An image state above a dielectric film

A film of thickness d = 20 and permittivity 2 lies on a metal, so v = (1/12)/z + (2/9)Σ (−1/3)ⁿ⁻¹/(z + 20n) over n ≥ 1. In atomic units H = −½ d²/dz² + V on the continuum z > 0, with a hard wall at 0 and V = −v. Enclose E, the second level.

Bounds are rounded outwards (lower ones down, upper ones up), and coefficients so as to raise the parabola. Gaps and percentages come from the printed numbers.

Near 0, v ≈ (1/12)/z + 0.009589, and far out v ≈ 0.25/z − 2.5/z². Since V ≥ −0.25/z, the Coulomb level with one node, n = 2, gives E ≥ −0.25²/(2·2²) = −1/128. V is concave in z², so it lies below the parabola −0.004935 + 0.0000003777z² that touches at z = 63. Its frequency is ω = √0.0000007554, so E ≤ −0.004935 + 3.5ω ≤ −0.001893.

Some values, each from the unrounded v:
z | z·v | V | parabola
1 | 0.0924 | −0.0924 | −0.00493
4 | 0.115 | −0.0287 | −0.00493
10 | 0.145 | −0.0145 | −0.00490
20 | 0.175 | −0.00873 | −0.00478
30 | 0.191 | −0.00638 | −0.00460
40 | 0.202 | −0.00505 | −0.00433
70 | 0.219 | −0.00313 | −0.00308
100 | 0.228 | −0.00228 | −0.00116
200 | 0.238 | −0.00119 | 0.0102

Temple's E ≥ ⟨H⟩ − variance/(ρ − ⟨H⟩) needs a floor ρ under all but two levels. Counting nodes in a staircase below V gives ρ = −0.00201.

Lehmann's and Ritz's bounds from z (1 + (α − 1/12)z)exp(−αz), with a geometric sequence of α chosen afresh in each row. The moments (uncertified) are Ritz's, and the variance is that of the mixture with the highest Temple bound. Gaps are relative to the binding at the best upper bound.
functions | first α | ratio | ⟨z⟩ | ⟨v⟩ | variance | lower | upper | gap/binding | seconds, given the α
2 | 0.064 | 1.3 | 53.6 | 0.00486 | 2.3e-7 | −0.00363 | −0.00345 | 0.050 | 0.01
3 | 0.064 | 1.2 | 45.0 | 0.00605 | 4.0e-8 | −0.0035766 | −0.0035671 | 0.0027 | 0.02
4 | 0.06 | 1.2 | 44.3 | 0.00601 | 7.1e-9 | −0.00357527 | −0.00357466 | 1.7e-4 | 0.01
6 | 0.05 | 1.2 | 44.2 | 0.00601 | 6.3e-12 | −0.0035748775 | −0.0035748745 | 8.4e-7 | 0.02

So −0.0035748775 ≤ E ≤ −0.0035748745. Half of the variance comes from z < 27 with two functions, and from z < 120 with 6. Relative to the binding energy, the earlier lower bound falls short of the best upper one by 119% (Coulomb). The state is bound by about 97.3 meV, 2.3 nm above the wall on average.

Some low levels:
level | parabola | lower | upper
1 | −0.00597 | −0.0089562 | −0.0089561
2 | −0.001893 | −0.0035749 | −0.0035748
3 | −0.000895 | −0.0019707 | −0.0019706
4 | −0.000511 | −0.0012535 | −0.0012534
The first two levels' upper bounds give binding energies in the ratio 2.5, against 4 for 1/z.